The lowest G° level of three bosons on a centre of charge 10, by projecting the repulsion

Three identical spinless bosons of unit mass and charge −1 move around a fixed charge Z = 10. In the continuum and in atomic units, H = Σᵢ(pᵢ²/2 − 10/rᵢ) + Σᵢ<ⱼ 1/rᵢⱼ. The sector G° has L = 4 and odd parity, with multiplets at E₁ ≤ E₂ ≤ …. Enclose E₁.

Bounds and ranges are rounded outwards (lower ends down, upper ends up), with the blocks' levels rounded down. The shares kept and each step's gap come from the printed numbers.

Without repulsion the orbitals lie at −50/n², and G° begins with 1s2p5g at −64.5; 1s2p6g at −63.889. So E₁ ≥ −64.5. As Z → ∞ the lowest level becomes 1s2p5g. The hydrogenic Slater integrals of 1s2p5g, in units of Z, are F⁰ = 59/243, G¹ = 112/2187 for 1s2p; F⁰ = 0.04000, G⁴ = 325/3265173504 for 1s5g; F⁰ = 0.03999, F² = 0.002634, G³ = 1.267×10⁻⁴, G⁵ = 8.897×10⁻⁵ for 2p5g.

For a projector P on pair functions, Cauchy–Schwarz gives 1/r₁₂ ≥ P(P r₁₂ P)⁻¹P (Bazley). With a single function this replaces ⟨1/r₁₂⟩ by 1/⟨r₁₂⟩. At Z = 10 the three pairs of 1s2p5g G° are:
pair | number | ⟨1/r₁₂⟩ | ⟨r₁₂⟩ | share kept
1s2p P° | 1 | F⁰ + G¹/3 = 2.599 | 0.5108 | 75%
1s5g G | 1 | F⁰ + G⁴/9 = 0.4000 | 2.754 | 91%
2p5g G° | 1 | F⁰ − F²/5 − G³/21 + G⁵/33 = 0.3946 | 2.798 | 91%
Summed over pairs, that keeps 2.68 of a repulsion of 3.39.

Let P cover all pairs from 1s, 2p, 5g, so that a boson outside this set feels no repulsion. Lower all omitted orbitals of each l to the first of them, written for instance ≥6g (Fox). This comparison Hamiltonian splits into blocks. The inner block, with all three in the set, has two states, starting at −61.822. The others have infinitely degenerate levels. Here are the lowest few, one for each symmetry of the core, which is named by its largest component:
1s2p P° + ≥6g: −60.543 − 50/36 ≥ −61.932
1s + ≥3d, ≥4f: −50.000 − 50/9 − 50/16 ≥ −58.681
1s5g G + ≥3p: −51.637 − 50/9 ≥ −57.193
The first undercuts −61.822, so E₁ ≥ −61.932.

Next we add hydrogenic shells or compact orbitals r^(l+j) exp(−8r), j = 0, 1, …, whose one-boson levels are also replaced by lower bounds. Compact (1,1) means one s and one p in all. At each step E₁ lies above the lesser of the two block columns, and below full CI in the same orbitals, all verified in interval arithmetic. Gaps are relative to 3.163, the best CI energy's rise above −64.5, and times leave out the integrals and the other moves.
step | added | states | inner block's lowest level | lowest other block | CI | gap | seconds | other moves tried, and their gaps
1 | 1s, 2p, 5g | 2 | −61.822 | P° + ≥6g at −61.932 | −61.106 | 26% | 0.05 | –
2 | compact (1,1) | 6 | −61.542 | P° + ≥6g at −61.651 | −61.209 | 14% | 0.02 | 6g: 21%
3 | 6g | 18 | −61.551 | P° + ≥7g at −61.283 | −61.282 | 8.5% | 0.02 | compact (2,2,1): 8.7%
4 | compact (2,2,1) | 54 | −61.426 | P° + ≥7g at −61.157 | −61.324 | 3.2% | 0.03 | 3p, 7g: 6.6%
5 | compact (3,3,2,1) | 194 | −61.400 | P° + ≥7g at −61.131 | −61.332 | 2.1% | 0.09 | 3p, 7g: 2.8%
6 | compact (5,4,3,2) | 485 | −61.385 | P° + ≥7g at −61.116 | −61.334 | 1.6% | 0.1 | 3p, 7g: 2.0%
7 | compact (7,6,5,4,3) | 2999 | −61.370 | P° + ≥7g at −61.102 | −61.335 | 1.1% | 0.3 | 3p, 7g: 1.5%
8 | 3p, 7g | 3852 | −61.369 | P° + ≥8g at −60.863 | −61.337 | 1.0% | 0.4 | –
9 | 4p, 8g | 4846 | −61.369 | P° + ≥9g at −60.699 | −61.337 | 1.0% | 0.5 | –
Step 3 moves the limiting block's ≥6g to ≥7g, worth 50(1/36 − 1/49) = 0.368, and the bound, now set by the inner block, gains 0.100. Thus −61.369 ≤ E₁ ≤ −61.337, from step 9.

These diagnostics are uncertified, and use unrounded values. The last CI state's repulsion of 2.93 comes mainly from the pair symmetries below. The fourth column is the share that the projection misses in each step's own CI state. The last is how far the lowest inner level, whichever state that then is, falls if this symmetry's repulsion is dropped.
symmetry | pairs | repulsion | missed at steps 1–9 | fall
P° | 1.00 | 2.29 | 25%, 6.5%, 6.5%, 3.4%, 2.3%, 1.7%, 1.1%, 1.1%, 1.1% | 2.42
G | 1.00 | 0.321 | 9.2%, 9.2%, 1.0%, 1.0%, 1.0%, 1.0%, 0.39%, 0.27%, 0.23% | 0.343
G° | 1.00 | 0.317 | 9.4%, 9.4%, 1.6%, 1.6%, 1.6%, 1.6%, 1.1%, 1.0%, 0.96% | 0.335
In all 0.029 is missed, 87% of it in P° pairs, against a last gap of 0.032. Traces aside, the CI state (in brackets, the inner block's) has 1.000 (1.000) s, 1.000 (1.000) p and 1.000 (1.000) g bosons, and in unscreened orbitals it includes 85.9% (87.0%) 1s2p5g, 12% (11%) 1s2p6g and 0.99% (0.95%) 1s3p5g.

A core with L = 0 and even parity can't couple with a free boson to G°. The G° continuum starts at the lowest P° level of two bosons, which a separate calculation puts in [−60.056, −60.055]. So E₁ is bound by 1.281 to 1.314. With the inner block's next level in place of its lowest, the lower bound on E₂ first clears −61.337 at step 3, with −61.283, and reaches −60.975 at step 9, which proves E₂ − E₁ ≥ 0.362.

Beyond first order, Δ = E₁ + (129/200)Z² − 0.33933Z lies in [−0.263, −0.230]. Projection and CI at other charges give:
Z = 6 (1s, 2p–3p, 5g–8g + 25 compact): E₁ in [−21.427, −21.414], Δ in [−0.243, −0.229]
Z = 18 (1s, 2p–5p, 5g–8g + 25 compact): E₁ in [−203.173, −203.102], Δ in [−0.301, −0.229]